Proving Temple's hypothesis for ¹Σ⁺, ³Σ⁺ and ³Π in BeLiHe⁷⁺ (line with spacings R and 3R/2, R = 0.8 bohr)

Two electrons move in the continuum around fixed nuclei: He, Li and Be lie on a line in that order, with spacings R and 3R/2, where R = 0.8. In atomic units Ĥ = h₁ + h₂ + 1/r₁₂, with h = −∇²/2 − 2/r_He − 3/r_Li − 4/r_Be. Energies omit the nuclear repulsion, 6/0.8 + 12/1.2 + 8/2 = 21.5. The point group is C∞v, of whose rotations about the z axis only multiples of 45° are used to sort the states. In each of the sectors ¹Σ⁺ (totally symmetric), ³Σ⁺ and ³Π (transforming like x), the levels are E₀ ≤ E₁ ≤ …, with each multiplet counted once. How much repulsion must a bound on E₁ keep for Temple's inequality to bound E₀?

Bounds are rounded outwards (lower ones and ρ down, upper ones up). Gaps and widths come from the printed numbers, and the gaps are rounded up.

For a normalized ψ of K symmetrized correlated Gaussians, λ = ⟨Ĥ⟩ is an upper bound and r = (Ĥ − λ)ψ is the residual. If λ < ρ ≤ E₁, then (Ĥ − E₀)(Ĥ − ρ) ≥ 0, which gives Temple's E₀ ≥ λ − ‖r‖²/(ρ − λ). Even with half its kinetic energy, h is certified to stay above −23. So with T the electrons' kinetic energy and any s > 0, Ĥ + c ≥ (T + s)/2 for c = 46 + s/2. Dividing the product by Ĥ + c discounts the residual's short wavelengths, and gives the weighted bound E₀ ≥ λ − μ(ρ + c)/(ρ − λ) for a certified μ ≥ 2⟨r|(T + s)⁻¹|r⟩. Both norms are rounded up far enough to cover the rounding of λ.

The states of h below −2.92 are counted by the eigenvalues above 1 of its Birman–Schwinger kernel. Expanding that in 1518 Sturmians, with a bound on the rest, shows that eigenvalue number 16 is at most 0.97, so there are only 15: 7×σ + 3×π + δ. Gaussian orbitals |i⟩ approximate those, and 3×π + 4×σ + δ more, marked °, allow for correlation. Bounds on their residuals prove h ≥ Σ eᵢ|i⟩⟨i| − 2.92(1 − P), where P projects on all 27. These are the main ones used below, with their radius about the centre of charge, their mean inverse distance from each kind of centre (which shows where they sit) and their e:

orbital | √⟨r²⟩ | ⟨1/r_He⟩ | ⟨1/r_Li⟩ | ⟨1/r_Be⟩ | e
1σ | 0.880 | 0.56 | 1.05 | 3.68 | −11.654
2σ | 0.729 | 1.34 | 2.90 | 1.15 | −10.143
3σ | 1.19 | 2.10 | 1.36 | 0.80 | −6.446
1π | 1.12 | 0.73 | 1.06 | 0.95 | −5.561
4σ | 1.4 | 0.70 | 1.17 | 0.95 | −4.716
2π | 1.4 | 0.78 | 0.86 | 0.89 | −4.280
5σ | 1.7 | 0.53 | 0.74 | 1.14 | −4.278
6σ | 1.7 | 0.93 | 0.79 | 0.83 | −3.329
3π | 2.2 | 0.53 | 0.65 | 0.55 | −3.042
4π° | 1.2 | 0.96 | 0.96 | 1.29 | −2.561
5π° | 1.5 | 0.80 | 1.05 | 1.13 | −1.978
10σ° | 1.5 | 1.15 | 0.99 | 2.45 | −1.036

Without repulsion a configuration has its bare energy, the sum of its e. A state with an electron outside P is only known to lie above −11.654 − 2.92 = −14.574, a ceiling on every bound from these orbitals. Bazley's projection restores part of the repulsion: by Cauchy–Schwarz, 1/r₁₂ is at least the operator that is (Q r₁₂ Q)⁻¹ on a set Q of configurations and 0 elsewhere, so that replacement lowers every level. A bound is set either by an eigenvalue of the matrix inside Q or by something left outside. Q starts from the lowest two configurations. Each later step adds the lowest one outside if that holds the bound down, and otherwise the one that gains most at that step. The first few give a certificate: with their bare energies D on a diagonal and a rounded matrix M ≥ Q r₁₂ Q, completing squares in D + M⁻¹ − x leaves as many negative ones as there are eigenvalues below x. That is done with the exact M⁻¹ and shown rounded, without terms under 0.0005, and rounding M and x can leave it a little below the table's row for the same configurations. The conclusions use each table's last row, and not these short certificates. Each table also shows how far below λ the two bounds on E₀ fall with that ρ, rounded up.

¹Σ⁺ has 11·12/2 (σ⊗σ) + 6·7/2 (π⊗π) + 2·3/2 (δ⊗δ) = 90 configurations. With K = 256 (37 s), λ = −21.510882, ‖r‖² = 1.27, s = 10, c = 51 and μ = 1.42×10⁻⁵.

added to Q | its bare energy | ρ set by | ρ | ρ − λ | Temple gap | weighted gap
nothing |  | 1σ 2σ | −21.797 | −0.286118 | no bound | no bound
(1σ)² | −11.654 − 11.654 = −23.308 | Q's matrix | −21.766 | −0.255118 | no bound | no bound
1σ 2σ | −11.654 − 10.143 = −21.797 | Q's matrix | −20.683 | 0.827882 | 1.54 | 0.000521
1σ 3σ | −11.654 − 6.446 = −18.100 | Q's matrix | −20.630 | 0.880882 | 1.45 | 0.000490
1σ 10σ° | −11.654 − 1.036 = −12.690 | Q's matrix | −20.613 | 0.897882 | 1.42 | 0.000481
1σ 6σ | −11.654 − 3.329 = −14.983 | Q's matrix | −20.590 | 0.920882 | 1.38 | 0.000469
1σ 4σ | −11.654 − 4.716 = −16.370 | Q's matrix | −20.571 | 0.939882 | 1.36 | 0.000460
all 90 |  | Q's matrix | −20.462 | 1.048882 | 1.22 | 0.000414

In this order it takes two configurations to lift ρ above λ. For the first three, with x = −20.632:

rows of M | rows of M⁻¹, to four decimals | diagonal of D + M⁻¹ − x
0.649  −0.242  0.014 | 1.6819  0.3817  0.0599 | −0.9941
−0.242  1.117  −0.323 | 0.3817  1.0351  0.1977 | −0.1299
0.014  −0.323  1.664 | 0.0599  0.1977  0.6388 | 3.1708

The quadratic form is about 3.171(v₃ + 0.019v₁ + 0.062v₂)² − 0.995(v₁ − 0.380v₂)² + 0.0013v₂². Outside Q nothing is below (2σ)² at −20.286, so E₁ ≥ −20.632, against the table's −20.630.

³Σ⁺ has 11·10/2 (σ⊗σ) + 6·5/2 (π⊗π) + 2·1/2 (δ⊗δ) = 71 configurations. With K = 256 (37 s), λ = −20.9758561, ‖r‖² = 0.948, s = 10, c = 51 and μ = 1.00×10⁻⁵.

added to Q | its bare energy | ρ set by | ρ | ρ − λ | Temple gap | weighted gap
nothing |  | 1σ 3σ | −18.100 | 2.8758561 | 0.330 | 0.0001145
1σ 2σ | −11.654 − 10.143 = −21.797 | 1σ 3σ | −18.100 | 2.8758561 | 0.330 | 0.0001145
1σ 3σ | −11.654 − 6.446 = −18.100 | Q's matrix | −17.490 | 3.4858561 | 0.272 | 0.0000962
1σ 5σ | −11.654 − 4.278 = −15.932 | Q's matrix | −17.481 | 3.4948561 | 0.272 | 0.0000960
1σ 6σ | −11.654 − 3.329 = −14.983 | Q's matrix | −17.471 | 3.5048561 | 0.271 | 0.0000957
1σ 4σ | −11.654 − 4.716 = −16.370 | Q's matrix | −17.461 | 3.5148561 | 0.270 | 0.0000955
1σ 10σ° | −11.654 − 1.036 = −12.690 | Q's matrix | −17.456 | 3.5198561 | 0.270 | 0.0000953
all 71 |  | Q's matrix | −17.423 | 3.5528561 | 0.267 | 0.0000946

Dropping the repulsion already gives ρ > λ. For the first three, with x = −17.481:

rows of M | rows of M⁻¹, to four decimals | diagonal of D + M⁻¹ − x
1.351  −0.259  0.038 | 0.7625  0.1161  −0.0018 | −3.5535
−0.259  1.698  −0.229 | 0.1161  0.6204  0.1018 | 0.0014
0.038  −0.229  1.352 | −0.0018  0.1018  0.7569 | 2.3059

The quadratic form is about −3.554(v₁ − 0.033v₂)² + 2.306(v₃ + 0.044v₂)² + 0.0007v₂². Outside Q nothing is below 2σ 3σ at −16.589, so E₁ ≥ −17.481.

³Π has 11·6 (σ⊗π) + 6·2 (π⊗δ) = 78 configurations. With K = 256 (55 s), λ = −16.36362, ‖r‖² = 1.84, s = 10, c = 51 and μ = 7.08×10⁻⁵. This ψ also reaches ³Φ, which Bazley's bound puts above −14.574.

added to Q | its bare energy | ρ set by | ρ | ρ − λ | Temple gap | weighted gap
nothing |  | 1σ 2π | −15.934 | 0.42962 | 4.29 | 0.00578
1σ 1π | −11.654 − 5.561 = −17.215 | 1σ 2π | −15.934 | 0.42962 | 4.29 | 0.00578
1σ 2π | −11.654 − 4.280 = −15.934 | 2σ 1π | −15.704 | 0.65962 | 2.79 | 0.00379
2σ 1π | −10.143 − 5.561 = −15.704 | Q's matrix | −15.253 | 1.11062 | 1.66 | 0.00228
1σ 5π° | −11.654 − 1.978 = −13.632 | Q's matrix | −15.230 | 1.13362 | 1.63 | 0.00224
1σ 4π° | −11.654 − 2.561 = −14.215 | Q's matrix | −15.211 | 1.15262 | 1.60 | 0.00220
2σ 4π° | −10.143 − 2.561 = −12.704 | Q's matrix | −15.206 | 1.15762 | 1.59 | 0.00219
all 78 |  | Q's matrix | −15.184 | 1.17962 | 1.56 | 0.00215

Dropping the repulsion already gives ρ > λ. For the first three, with x = −15.254:

rows of M | rows of M⁻¹, to four decimals | diagonal of D + M⁻¹ − x
1.325  −0.265  0.012 | 0.7816  0.1348  0.0052 | −1.1794
−0.265  1.541  −0.119 | 0.1348  0.6768  0.0612 | −0.0032
0.012  −0.119  1.289 | 0.0052  0.0612  0.7814 | 0.3314

The quadratic form is about −1.179(v₁ − 0.114v₂ − 0.004v₃)² + 0.331(v₃ + 0.187v₂)² + 0.0007v₂². Outside Q nothing is below 1σ 3π at −14.696, so E₁ ≥ −15.254, against the table's −15.253.

Below, E₀ is enclosed by λ and the smallest gap. Separate Ritz calculations bound E₁ from above. The width of E₀'s enclosure is given relative to the ionization energy (the ion's ground energy, from a separate trial function, less this level's upper bound: −11.643 + 21.510 = 9.867 for ¹Σ⁺, −11.643 + 20.975 = 9.332 for ³Σ⁺, −11.643 + 16.363 = 4.720 for ³Π).

sector | leading configurations of E₀ → E₁ (uncertified) | E₀ | width | E₁ | E₁ − E₀
¹Σ⁺ | (1σ)² (72%) → 1σ 2σ (70%) | [−21.511296, −21.510882] | 0.0042% | [−20.462, −20.262] | [1.048, 1.250]
³Σ⁺ | 1σ 2σ (over 99%) → 1σ 3σ (98%) | [−20.9759507, −20.9758561] | 0.0010% | [−17.423, −17.394] | [3.552, 3.582]
³Π | 1σ 1π (97%) → 1σ 2π (91%) | [−16.36577, −16.36362] | 0.046% | [−15.184, −15.133] | [1.179, 1.233]

The second Ritz value of ψ's Gaussians, −17.387 in ³Σ⁺, is above E₁ and would be a false ρ. The lowest triplet is ³Σ⁺, as the same methods give ³Π ≥ −16.36577 and at least −14.574 in every other sector.